Free energy of the spin-½ transverse-field Ising ferromagnet on the edge-decorated honeycomb lattice at T = 2

The infinite edge-decorated honeycomb lattice has sites A to E in each cell (x,y). The bonds are A–B, A–C, A–E(0,−1), B–D(−1,0), C–D, D–E and their translates, where a bare letter means cell 0. Each site has Pauli matrices X, Y, Z, and H is the sum of −XᵢXⱼ over bonds and −3 Zᵢ over sites. Bound f = −T ln tr e^(−H/T) per site.

Bounds are rounded outwards (lower ones down, upper ones up). Gaps and their scale Δ come from the printed numbers, and Δ is rounded up.

Cover the lattice with copies of a tile of N sites. The product of their Gibbs states gives Nf ≤ −T ln tr e^(−H_tile/T) + ⟨cut bonds⟩ (Gibbs–Bogoliubov). For a lower bound, put bonds related by H's symmetries in one class, and divide each coupling in the tile by the share of its class that the tiles keep. H is then the mean of that tiling's symmetric images, and as f is concave in H, Nf is at least the scaled tile's free energy.

The tile 1 = A, 2 = B, 3 = C, 4 = D, 5 = E has the trace e^(7.67) + e^(5.50) + e^(5.07) + e^(4.56) + e^(4.09) + … ≈ 2805.4, and the cut bonds average zero, so f ≤ −3.1757. Scaling 1–2, 1–3, 3–4, 4–5 by 3/2 makes the trace e^(7.88) + e^(6.09) + e^(5.41) + e^(4.63) + e^(3.97) + … ≈ 3588, so f ≥ −3.2742.

These are the bounds from the most compact tiles found, with times that leave out that search.
N | bonds kept | f ≥ | f ≤ | time
5 | 4 of 6 | −3.2742 | −3.1757 | 0.02 s
10 | 9 of 12 | −3.2554 | −3.1858 | 0.5 s

Now order the sites by y, then x, then letter. Give each a shield, a few earlier sites, and let h be its bonds to earlier sites plus its field. By strong subadditivity, f is at least the mean over sites of ⟨h⟩ − T[S(site and shield) − S(shield)]. Each term alone is at least −T ln λmax(R), where R is e^(−h/T) traced over the site.
A has the earlier neighbour E(0,−1), and R = 5.066. Its shield then grows by D(−1,0), E(1,−1), E(−1,0).
B has the earlier neighbours A, D(−1,0), and R has eigenvalues 4.705 (×2), 6.231 (×2).
C has the earlier neighbour A, and R = 5.066. Its shield then grows by E(1,−1), E(−1,0), E(2,−1).
D has the earlier neighbour C, and R = 5.066. Its shield then grows by E(1,−1), E(−1,0), E(2,−1).
E has the earlier neighbour D, and R = 5.066. Its shield then grows by E(−1,0), E(2,−1), E(1,−1).
So −(2/5) ln(5.066 × 6.231 × 5.066 × 5.066 × 5.066) gives f ≥ −3.33. The Markov entropy decomposition instead minimizes that mean over density matrices that agree wherever their images under H's symmetries overlap, with shields grown to k sites. Its gap to the best tiling's f ≤ −3.1858 is given relative to Δ = 1.84, the most that the best lower bound lets f lie below −T ln 2.
k | unknown averages | f ≥ | gap/Δ | time
1 | 13 | −3.2328 | 2.6% | 0.3 s
2 | 53 | −3.2196 | 1.8% | 0.3 s
3 | 172 | −3.2196 | 1.8% | 0.6 s
4 | 721 | −3.2195 | 1.8% | 3 s

These are some uncertified averages in the density matrices that attain those bounds, with a dash where none of them holds the sites.
average | k = 1 | k = 2 | k = 4
⟨XX⟩ on A, B | 0.236 | 0.211 | 0.210
⟨Z⟩ on A | 0.836 | 0.850 | 0.850
⟨Z⟩ on B | 0.860 | 0.865 | 0.865
⟨XX⟩ on A, D(−1,0) | 0.386 | 0.065 | 0.062
⟨XX⟩ on E(0,−1), D(−1,0) | – | 0.027 | 0.021
⟨XX⟩ on C, E(1,−1) | – | 0.024 | 0.007
⟨XX⟩ on A, E(1,−1) | – | 0.059 | 0.003
⟨XX⟩ on E, E(−1,0) | – | 0.018 | 0.002

For comparison, the high-temperature series −T ln 2 − (51/10)T⁻¹ + (209/20)T⁻³ is no bound. It is set beside the bounds on f here.
T | k = 3 ≥ | tiles ≤ | series
8 | −6.164 | −6.146 | −6.162
4 | −3.915 | −3.886 | −3.884
2 | −3.220 | −3.185 | −2.630
1 | −3.121 | −3.080 | 4.657
1/2 | −3.126 | −3.075 | 73.053